Slowest relaxation of exchange of quanta between equally spaced levels

N particles react by
A + C ⇌ 2B, k = 1 forward, 3 back
A + D ⇌ B + C, k = 3 forward, 27 back
B + D ⇌ 2C, k = 1 forward, 3 back
at rates k·nn′/N, or k·n(n − 1)/N for like reactants. Bound the master equation's least nonzero decay rate Δ, over all compositions, as N → ∞.

All bounds are rounded outwards (lower ones down, upper ones up). The percentage width comes from the printed bounds.

Write dp/dt = −Hp/N. Detailed balance holds at A:B:C:D = 3:1:1:3, so H is similar to a sum of positive terms hᵢⱼ, one for each pair of particles. It conserves n(B) + 2n(C) + 3n(D). Two particles: H = [[1,−6], [−1,6]] on AC,BB; H = [[3,−27], [−3,27]] on AD,BC; H = [[1,−6], [−1,6]] on BD,CC; and H = 0 on any other pair. So a pair term has norm 30.

Upper bounds. The fractions obey a′ = −ac − 3ad + 3b² + 27bc, b′ = 2ac + 3ad − 6b² − 27bc − bd + 3c², c′ = −ac + 3ad + 3b² − 27bc + 2bd − 6c², d′ = −3ad + 27bc − bd + 3c². Near an equilibrium, linear observables are eigenfunctions up to an error of order 1/√N, so each nonzero eigenvalue x of the linearized dynamics is at least Δ. Among the species present, its matrix is minus the Jacobian. For absent species it is instead minus the rate matrix of one such particle in that background, which counts as lost when a reaction leaves two of them. A search for equilibria with low x gave these examples. By composition A:B:C:D,
1:0:0:0 has [[0,0,0,0], [0,0,0,0], [0,0,1,0], [0,0,0,3]], x²(x − 1)(x − 3) = 0, so Δ ≤ 1.
0:0:0:1 has [[3,0,0,0], [0,1,0,0], [0,0,0,0], [0,0,0,0]], x²(x − 1)(x − 3) = 0, so Δ ≤ 1.
216:12:2:1 has [[5,−126,−108,648], [−7,199,−120,−636], [−1,−20,564,−672], [3,−53,−336,660]]/231, x²(53361x² − 329868x + 358097) = 0, so Δ ≤ 1.405.
3:1:1:3 has [[10,−33,−24,9], [−11,42,15,−8], [−8,15,42,−11], [9,−24,−33,10]]/8, x²(2x − 7)(2x − 19) = 0, so Δ ≤ 7/2.
3:2:4:24 has [[76,−120,−51,9], [−80,156,24,−7], [−68,48,105,−13], [72,−84,−78,11]]/33, x²(1089x² − 11484x + 23453) = 0, so Δ ≤ 2.770.

Lower bounds. H² sums products of pair terms that coincide (≥ 0), share one particle (T) or are disjoint (R ≥ 0). If T + tR ≥ κH for n particles and some fixed t, averaging over the n-subsets of N particles gives T + tR(n − 3)/(N − 3) ≥ κH(N − 2)/(n − 2). For large N the left side is at most H², so Δ ≥ κ/(n − 2). For n = 3, κ is the least generalized eigenvalue away from the zero mode. On the classes of connected states on which H acts, leaving out repeated spectra:
AAC,ABB: H = [[2,−6], [−2,6]], T = [[2,−6], [−2,6]], κ = 1
AAD,ABC,BBB: H = [[6,−27,0], [−6,28,−18], [0,−1,18]], T = [[18,−108,486], [−24,147,−702], [6,−39,216]], κ² − 15κ + 9 = 0, κ = (15 − 3√21)/2
ABD,ACC,BBC: H = [[4,−6,−54], [−1,8,−6], [−3,−2,60]], T = [[87,78,−1800], [13,26,−312], [−100,−104,2112]], 13κ² − 478κ + 624 = 0, κ = 1.355
So Δ ≥ 0.626.
For n = 4, t = 1, κ is the least generalized eigenvalue away from the zero mode. On the classes of connected states on which H acts, leaving out repeated spectra:
AAAC,AABB: H = [[3,−6], [−3,6]], T + R = [[6,−12], [−6,12]], κ = 2
AAAD,AABC,ABBB: H = [[9,−27,0], [−9,29,−18], [0,−2,18]], T + R = [[54,−216,486], [−72,296,−720], [18,−80,234]], κ² − 19κ + 24 = 0, κ = (19 − √265)/2
AABD,AACC,ABBC,BBBB: H = [[7,−6,−54,0], [−1,10,−6,0], [−6,−4,61,−36], [0,0,−1,36]], T + R = [[192,156,−2016,1944], [26,60,−330,216], [−224,−220,2436,−3240], [6,4,−90,1080]], 16κ³ − 1143κ² + 20796κ − 52776 = 0, κ = 3.017
AACD,ABBD,ABCC,BBBC: H = [[8,−6,−54,0], [−2,11,−6,−81], [−6,−2,62,−18], [0,−3,−2,99]], T + R = [[206,36,−2124,1458], [12,242,−126,−6372], [−236,−42,2540,−2610], [18,−236,−290,7524]], 155κ³ − 18435κ² + 518568κ − 1317938 = 0, κ = 2.817
AADD,ABCD,ACCC,BBBD,BBCC: H = [[12,−27,0,0,0], [−12,32,−18,−18,−108], [0,−1,21,0,−6], [0,−1,0,21,−6], [0,−3,−3,−3,120]], T + R = [[108,−378,486,486,2916], [−168,794,−504,−504,−12960], [12,−28,330,36,−696], [12,−28,36,330,−696], [36,−360,−348,−348,11436]], (κ − 14)(κ³ − 120κ² + 2354κ − 6012) = 0, κ = 3.002
So Δ ≥ 0.680.

Lower bounds on Δ as n grows. Knabe's version uses only the n-particle gap ε and the pair term's norm, and the other columns are κ/(n − 2):
n | largest matrix | gap ε of H ≥ | Knabe (ε − 30)/(n − 2) | t = 0 | t = 1 | t = 100 | seconds
3 | 3 | 8 | none | 0.626 | 0.626 | 0.626 | 0.05
4 | 5 | 9 | none | 0.680 | 0.680 | 0.680 | 0.06
5 | 6 | 10 | none | 0.719 | 0.719 | 0.719 | 0.07
7 | 10 | 12 | none | 0.774 | 0.774 | 0.774 | 0.1
10 | 18 | 15 | none | 0.823 | 0.823 | 0.823 | 0.2
15 | 36 | 20 | none | 0.870 | 0.870 | 0.870 | 0.5
25 | 91 | 30 | none | 0.915 | 0.915 | 0.915 | 3

So 0.915 ≤ Δ ≤ 1, a width of 8.5% of the upper bound. A worst state (uncertified) at n = 25, t = 100 has mean composition 91:7:1:1%, against 100:0:0:0% for the nearest tied best equilibrium above.